Handy–Bessis bounds for the potential −0.5/r − 5r + r³ (two dimensions, ℓ = 0)

A particle in two dimensions has H = p² + V(r), with V = −0.5/r − 5r + r³ and ħ = 2m = 1. Its angular momentum is ℓ = 0. Bound the lowest level of this sector, E₀.

Bounds, including derived ones, are rounded outwards (lower ones down, upper ones up). Widths and widening factors come from the printed numbers.

The reduced radial function u obeys −u″ + Uu = Eu, with U = −0.25r⁻² − 0.5r⁻¹ − 5r + r³, and vanishes at the origin like √r. The lowest state has no node, so μₜ = ∫rᵗ Gu dr, with G = √r, are the moments of a positive measure. For a test function Gh, (H − E)Gh = GR with
  R = −h″ − r⁻¹h′ + (r³ − 5r − 0.5r⁻¹ − E)h.
At E = E₀, ∫GRu dr = 0. Taking h = rᵗ gives
  μₜ₊₃ − 5μₜ₊₁ − Eμₜ − 0.5μₜ₋₁ − t²μₜ₋₂ = 0
With μ₀ = 1, in terms of E, μ₁, μ₋₁ and μ₂,
  μ₃ = E + 5μ₁ + 0.5μ₋₁
  μ₄ = 0.5 + Eμ₁ + μ₋₁ + 5μ₂
  μ₅ = 4 + 5E + 25.5μ₁ + 2.5μ₋₁ + Eμ₂
  μ₆ = 2.5 + E² + 9μ₁ + 10Eμ₁ + 5μ₋₁ + 0.5Eμ₋₁ + 25.5μ₂

Their Hankel matrix must be positive, also when weighted by r⁻¹. For instance,
  μ₁μ₃ − μ₂² = Eμ₁ + 5μ₁² + 0.5μ₁μ₋₁ − μ₂² ≥ 0
  μ₂μ₄ − μ₃² = −E² − 10Eμ₁ + 0.5μ₂ − Eμ₋₁ − 25μ₁² + Eμ₁μ₂ − 5μ₁μ₋₁ + 5μ₂² + μ₂μ₋₁ − 0.25μ₋₁² ≥ 0
Where that fails, some h has R > 0, which the integral above forbids at E₀. At E = −5,
  h = r³ + 100r² − 500r + 900
  h′ = 3r² + 200r − 500
  h″ = 6r + 200
  R = r⁶ + 100r⁵ − 505r⁴ + 405r³ + 2999.5r² − 7059r + 4350 + 50r⁻¹
R is positive for r > 0, with minimum 97 at r ≈ 1.37. As h > 0 too, the local energy E + R/h exceeds E, and E₀ > −5 (Barta).
At E = −2.9,
  h = r⁵ − 8r⁴ + 21r³ − 18r² + 6r − 16.3
  h′ = 5r⁴ − 32r³ + 63r² − 36r + 6
  h″ = 20r³ − 96r² + 126r − 36
  R = r⁸ − 8r⁷ + 16r⁶ + 24.9r⁵ − 122.7r⁴ + 113.6r³ + 35.3r² − 81.1r + 21.73 + 2.15r⁻¹
R is positive for r > 0, with minimum 0.20 at r ≈ 1.99. Here h changes sign at r ≈ 2.61. Kept only where h < 0, so that hR < 0, the test function is a trial state of energy below E, so E₀ < −2.9.
The table has the best bounds found as more moments are used, each with an exactly checked h. Diagonalization guides the search for E. The interval's width is relative to the first excitation energy in this sector, E₁ − E₀ ≈ 4.02.

moments up to | matrix size | E₀ | width | seconds
r⁴ | 3 | none | — | 0.02
r⁶ | 4 | [−4.4, 7.5] | 3.0 | 0.05
r⁸ | 5 | [−3.69, −2.98] | 0.18 | 0.04
r¹⁰ | 6 | [−3.28, −3.01] | 0.067 | 0.04
r¹² | 7 | [−3.28, −3.209] | 0.018 | 0.05
r¹⁴ | 8 | [−3.2261, −3.210] | 0.0040 | 0.06
r¹⁶ | 9 | [−3.2251, −3.2215] | 9.0×10⁻⁴ | 0.08
r²⁰ | 11 | [−3.22266, −3.22253] | 3.2×10⁻⁵ | 0.1
r²⁴ | 13 | [−3.2225917, −3.2225873] | 1.1×10⁻⁶ | 0.2
r²⁸ | 15 | [−3.22259046, −3.22259026] | 5.0×10⁻⁸ | 0.2

With moments up to r¹⁰: leaving out the matrix weighted by r⁻¹ widens the interval to [−3.28, −2.3], by a factor of 3.6. Any positive factor may multiply both the measure and the test function, which changes the recursion. With moments up to r¹⁰, and factors scaled to the diagonalized state's size:

factor | E₀ | width
exp(−0.4r) | [−3.33, −3.12] | 0.052
exp(−r) | [−3.39, −3.177] | 0.053
exp(−2r) | [−3.28, −3.05] | 0.057
exp(−0.14r²) | [−3.29, −3.172] | 0.029
exp(−0.4r²) | [−3.252, −3.215] | 0.0092
exp(−r²) | [−3.2250, −3.200] | 0.0062

With the factor exp(−r²),
  R = −h″ + (4r − r⁻¹)h′ + (r³ − 4r² − 5r + 4 − 0.5r⁻¹ − E)h
  μₜ₊₃ − 4μₜ₊₂ − 5μₜ₊₁ + [4(t + 1) − E]μₜ − 0.5μₜ₋₁ − t²μₜ₋₂ = 0
At E = −3.226,
  h = r⁷ + 2000r⁶ − 5300r⁵ + 15000r⁴ − 13580r³ + 23100r² − 6335r + 12664
  h′ = 7r⁶ + 12000r⁵ − 26500r⁴ + 60000r³ − 40740r² + 46200r − 6335
  h″ = 42r⁵ + 60000r⁴ − 106000r³ + 180000r² − 81480r + 46200
  R = r¹⁰ + 1996r⁹ − 13305r⁸ + 26235.226r⁷ + 15371.5r⁶ − 142926.8r⁵ + 248205r⁴ − 213585.08r³ + 99529.6r² − 23766.71r + 2277.564 + 3r⁻¹
R is positive for r > 0, with minimum 7.8 at r ≈ 0.756. Also h > 0, so E₀ > −3.226.
At E = −3.19,
  h = r⁷ − 7.5r⁶ + 17r⁵ − 30r⁴ + 23.4r³ − 31r² + 8r − 16.14
  h′ = 7r⁶ − 45r⁵ + 85r⁴ − 120r³ + 70.2r² − 62r + 8
  h″ = 42r⁵ − 225r⁴ + 340r³ − 360r² + 140.4r − 62
  R = r¹⁰ − 11.5r⁹ + 42r⁸ − 25.31r⁷ − 176.025r⁶ + 442.38r⁵ − 419.2r⁴ + 145.906r³ + 21.97r² − 24.88r + 3.9534 + 0.07r⁻¹
R is positive for r > 0, with minimum 0.083 at r ≈ 0.377. Here h changes sign at r ≈ 5.22, so E₀ < −3.19.

moments up to | E₀ with this factor | width | seconds
r⁴ | ≤ 1.1 | — | 0.02
r⁶ | [−7.8, −2.0] | 1.4 | 0.04
r⁸ | [−3.39, −2.96] | 0.11 | 0.04
r¹⁰ | [−3.2250, −3.200] | 0.0062 | 0.05
r¹² | [−3.2248, −3.22245] | 5.8×10⁻⁴ | 0.06
r¹⁴ | [−3.22276, −3.222543] | 5.4×10⁻⁵ | 0.06
r¹⁶ | [−3.2225947, −3.2225864] | 2.1×10⁻⁶ | 0.09
r²⁰ | [−3.22259053, −3.22259040] | 3.2×10⁻⁸ | 0.1

Together, these bounds put E₀ in [−3.22259046, −3.22259040]. E₀ is concave in the coefficient of r⁻¹ in V, with slope ⟨r⁻¹⟩. The same method gives E₀ ≥ −3.2764868 at −0.54 and E₀ ≥ −3.1695175 at −0.46. The chords to E₀ ≤ −3.22259040 at −0.5 put ⟨r⁻¹⟩ in [1.326, 1.348], and diagonalization gives 1.337.

Let E* be the lowest level for ℓ = 1. With test functions r^(3/2) exp(−r²) h,
  R = −h″ + (4r − 3r⁻¹)h′ + (r³ − 4r² − 5r + 8 − 0.5r⁻¹ − E)h
  μₜ₊₃ − 4μₜ₊₂ − 5μₜ₊₁ + [4(t + 2) − E]μₜ − 0.5μₜ₋₁ − t(t + 2)μₜ₋₂ = 0
  μ₃ = −8 + E + 5μ₁ + 0.5μ₋₁ + 4μ₂
  μ₄ = −31.5 + 4E + 8μ₁ + Eμ₁ + 5μ₋₁ + 21μ₂
  μ₅ = −158 + 21E + 57.5μ₁ + 4Eμ₁ + 22.5μ₋₁ + 88μ₂ + Eμ₂
At E = −1.92,
  h = r⁵ − 1.5r⁴ + 2.3r³ + 2.8r² − 0.8r + 3.92
  h′ = 5r⁴ − 6r³ + 6.9r² + 5.6r − 0.8
  h″ = 20r³ − 18r² + 13.8r + 5.6
  R = r⁸ − 5.5r⁷ + 3.3r⁶ + 31.02r⁵ − 62.88r⁴ + 9.286r³ + 73.346r² − 66.636r + 16.8864 + 0.44r⁻¹
R is positive for r > 0, with minimum 0.045 at r ≈ 1.43. Also h > 0, so E* > −1.92.
At E = −1.87,
  h = r⁷ − 8r⁶ + 22r⁵ − 38r⁴ + 29r³ − 26.3r² + 1.8r − 14.67
  h′ = 7r⁶ − 48r⁵ + 110r⁴ − 152r³ + 87r² − 52.6r + 1.8
  h″ = 42r⁵ − 240r⁴ + 440r³ − 456r² + 174r − 52.6
  R = r¹⁰ − 12r⁹ + 49r⁸ − 48.13r⁷ − 200.46r⁶ + 645.84r⁵ − 648.06r⁴ − 7.14r³ + 477.199r² − 323.534r + 64.7071 + 1.935r⁻¹
R is positive for r > 0, with minimum 0.057 at r ≈ 1.26. Here h changes sign at r ≈ 4.89, so E* < −1.87.
Moments up to r²⁰ put E* in [−1.88852062, −1.88852059], and E* − E₀ in [1.33406978, 1.33406987].